Two-sided bounds for a Dirac particle in the exponential well

In the continuum in two dimensions (ħ = c = 1, unit mass), the radial Dirac equations are G′ + κG/r = (1 + E − V)F and F′ − κF/r = (1 − E + V)G, with V = −0.4e^(−0.2r). Bound the lowest level above −1 for κ = −1/2, κ = −3/2 and κ = 1/2. Errors are relative to the binding energy 1 − E.

Bounds are rounded outwards (lower ones down, upper ones up). Errors come from the printed numbers.

Eliminating F shows that Q = ∫[(G′ + κG/r)²/(1 + E − V) + (1 − E + V)G²] dr vanishes on an eigenfunction. Its denominator is positive for E > −1, as V ≤ 0. Completing the square with any guess y(r) for −F/G gives Q ≥ ∫(1 + y²)(L − E)G² dr, where L = V + (1 − y² + y′ − 2κy/r)/(1 + y²). So E ≥ inf L. Since Q falls as E rises, any G with Q < 0 at a trial energy under 1 puts a level below it (Talman's minimax). Averages are taken in G². From a simple start, and with coefficients from convex optimization, each step adds the term that does best and can be rounded and proved in interval arithmetic, with near ties going to the shorter formula. A few of the others, picked by rank, are compared with it, using unrounded and uncertified optima. The tables give L at a few radii, the lower bound's error, and the time to round and prove it. Errors are measured from the middle of a validated node count's interval.

Take κ = −1/2.
1. With y = 0.15, L = V + (0.9775 + 0.15/r)/1.0225 ≥ 0.757, tightest at r ≈ 1.6.
2. Adding r e^(−0.1r) removes 91% of the error. That gain would be 98% as large with r/√(25 + r²) and 43% with e^(−0.1r). With y = 0.03 + 0.071r e^(−0.1r), y′ + y/r = 0.03/r + 0.0071(20 − r)e^(−0.1r) and L ≥ 0.805, tightest at r ≈ 1.2 and 6.2.
3. Adding e^(−r) removes 95% of the error. That gain would be 96% as large with r/(2 + r) and 34% with 1/(5 + r). With y = 0.0386 + 0.06599r e^(−0.1r) − 0.03859e^(−r), y′ + y/r = 0.0386/r + 0.006599(20 − r)e^(−0.1r) + 0.03859(r − 1)e^(−r)/r and L ≥ 0.8094, tightest at r ≈ 1.3 and 4.3.
4. Adding r/(5 + r) removes 69% of the error. That gain would be 13% as large with r/√(1 + r²) and 2.4% with e^(−0.5r). With y = 0.025 + 0.033r e^(−0.1r) − 0.02486e^(−r) + 0.23098r/(5 + r), y′ + y/r = 0.025/r + 0.0033(20 − r)e^(−0.1r) + 0.02486(r − 1)e^(−r)/r + 0.23098(10 + r)/(5 + r)² and L ≥ 0.809553, tightest at r ≈ 0.24, 1.9 and 5.5.
A node count gives 0.8096208 < E < 0.8096209.
step | L(0.3) | L(1.1) | L(2.4) | L(4.2) | L(7) | error | time
1 | 1.068 | 0.768 | 0.770 | 0.818 | 0.878 | 28% | 10 ms
2 | 0.8533 | 0.8052 | 0.8080 | 0.8071 | 0.8056 | 2.4% | 70 ms
3 | 0.80955 | 0.80942 | 0.80952 | 0.80941 | 0.81230 | 0.12% | 0.2 s
4 | 0.809567 | 0.809645 | 0.809576 | 0.809620 | 0.809799 | 0.036% | 0.3 s
G = √r e^(−0.34r) has ⟨V⟩ = −289/1210 ≈ −0.238843 and ⟨0.34²/(1.8175 − V)⟩ ≈ 0.056302, whose sum is below −0.1825, so E ≤ 0.8175 (4.1%). G = √r e^(−0.625√(r² + 16)) has ⟨V⟩ ≈ −0.2465756 and ⟨(0.625r/√(16 + r²))²/(1.80976 − V)⟩ ≈ 0.0563328, whose sum is below −0.19024, so E ≤ 0.80976 (0.073%). The Schrödinger equation gives about 0.809959, rest mass included, which these bounds exclude even without the node count.

Take κ = −3/2.
1. With y = 0.2, L = V + (0.96 + 0.6/r)/1.04 ≥ 0.8875, tightest at r ≈ 4.0.
2. Adding r e^(−0.1r) removes 96% of the error. That gain would be 97% as large with r/(100 + r²). With y = 0.023 + 0.055r e^(−0.1r), y′ + 3y/r = 0.069/r + 0.0055(40 − r)e^(−0.1r) and L ≥ 0.90908, tightest at r ≈ 6.2.
3. Adding 1/(5 + r) removes 46% of the error. That gain would be 82% as large with r/(2 + r). With y = 0.17 + 0.032r e^(−0.1r) − 0.763/(5 + r), y′ + 3y/r = 0.51/r + 0.0032(40 − r)e^(−0.1r) − 0.763(15 + 2r)/(r(5 + r)²) and L ≥ 0.9095, tightest at r ≈ 2.9 and 7.7.
A node count gives 0.9099993 < E < 0.9099994.
step | L(1) | L(2.9) | L(4.8) | L(7.3) | L(10) | error | time
1 | 1.1725 | 0.8981 | 0.8901 | 0.9092 | 0.9266 | 25% | 10 ms
2 | 0.92368 | 0.90929 | 0.90938 | 0.90939 | 0.91356 | 1.0% | 0.1 s
3 | 0.92353 | 0.90951 | 0.90979 | 0.90955 | 0.91012 | 0.55% | 0.1 s
G = r^(3/2) e^(−0.37r) has ⟨V⟩ ≈ −0.153630 and ⟨0.37²/(1.9127 − V)⟩ ≈ 0.066327, whose sum is below −0.0873, so E ≤ 0.9127 (3.0%). G = r^(3/2) e^(−0.505√(r² + 16)) has ⟨V⟩ ≈ −0.15958371 and ⟨(0.505r/√(16 + r²))²/(1.910013 − V)⟩ ≈ 0.06959667, whose sum is below −0.089987, so E ≤ 0.910013 (0.015%).

Take κ = 1/2.
1. With y = −0.87/r + 0.17, y′ − y/r = 1.74/r² − 0.17/r and L ≥ 0.8814, tightest at r ≈ 3.8.
2. Adding r e^(−0.1r) removes 96% of the error. That gain would be 97% as large with r/(100 + r²). With y = −0.867/r − 0.002 + 0.05804r e^(−0.1r), y′ − y/r = 1.734/r² + 0.002/r − 0.005804r e^(−0.1r) and L ≥ 0.90486, tightest at r ≈ 2.3 and 5.8.
3. Adding 1/(5 + r) removes 72% of the error. That gain would be 41% as large with e^(−0.2r). With y = −0.8674/r + 0.2 + 0.0267r e^(−0.1r) − 1.0534/(5 + r), y′ − y/r = 1.7348/r² − 0.2/r − 0.00267r e^(−0.1r) + 1.0534(5 + 2r)/(r(5 + r)²) and L ≥ 0.90556, tightest at r ≈ 2.8 and 7.6.
A node count gives 0.9058347 < E < 0.9058349.
step | L(1) | L(2.6) | L(4.5) | L(7) | L(10) | error | time
1 | 1.0685 | 0.8964 | 0.8844 | 0.9084 | 0.9326 | 26% | 80 ms
2 | 0.91099 | 0.90496 | 0.90516 | 0.90532 | 0.91143 | 1.0% | 0.2 s
3 | 0.90976 | 0.90558 | 0.90574 | 0.90558 | 0.90598 | 0.29% | 0.3 s
G = r^(3/2) e^(−0.38r) has ⟨V⟩ = −130321/829440 ≈ −0.157119 and ⟨(2/r − 0.38)²/(1.9085 − V)⟩ ≈ 0.065559, whose sum is below −0.0915, so E ≤ 0.9085 (2.8%). G = r^(3/2) e^(−0.475√(r² + 9)) has ⟨V⟩ ≈ −0.16270210 and ⟨(2/r − 0.475r/√(9 + r²))²/(1.905899 − V)⟩ ≈ 0.06860084, whose sum is below −0.094101, so E ≤ 0.905899 (0.068%).

Without the node counts, the best bounds above put E(−3/2) − E(−1/2) between 0.09974 and 0.10046, and E(1/2) − E(−3/2) between −0.00446 and −0.00360, which fixes the sign of this spin–orbit splitting.